A sum of squares for two coupled anharmonic coordinates

A particle in two dimensions has H = −∇² + V with V = 9x²y² + 9y⁴ + x² (ħ²/2m = 1). E₀ is its lowest energy. Enclose E₀ between a sum of squares and a Gaussian.

Bounds are rounded outwards (lower ones down, upper ones up). Gaps and percentages come from the rounded numbers as printed.

For any real vector field W, H = ΣAᵢ†Aᵢ + U with Aᵢ = ∂ᵢ + Wᵢ and U = V + div W − |W|². So E₀ ≥ min U.

W = (x, y) has div W = 2 and |W|² = x² + y², so
  U = 9x²y² + 9y⁴ − y² + 2
    = 9(y² − 1/18)² + 9x²y² + 71/36
and E₀ ≥ 71/36 > 1.97.

W = (x, 2y) has div W = 3 and |W|² = x² + 4y², so
  U = 9x²y² + 9y⁴ − 4y² + 3
    = 9(y² − 2/9)² + 9x²y² + 23/9
and E₀ ≥ 23/9 > 2.55.

Upper bound. Let ψ² be Gaussian with variances (α, β) and mean 0, so that its kinetic energy is 1/(4α) + 1/(4β). Here ⟨V⟩ = 9αβ + 27β² + α. With α = 1/3 and β = 1/6, E₀ ≤ (3/4 + 3/2) + (1/2 + 3/4 + 1/3) = 23/6 < 3.84.

So 2.55 ≤ E₀ ≤ 3.84, a gap of 34% of the zero-point energy. Numerically (uncertified) E₀ ≈ 3.749. On the same scale the lower bounds 1.97 and 2.55 miss it by 47% and 32%, and the upper by 2.4%.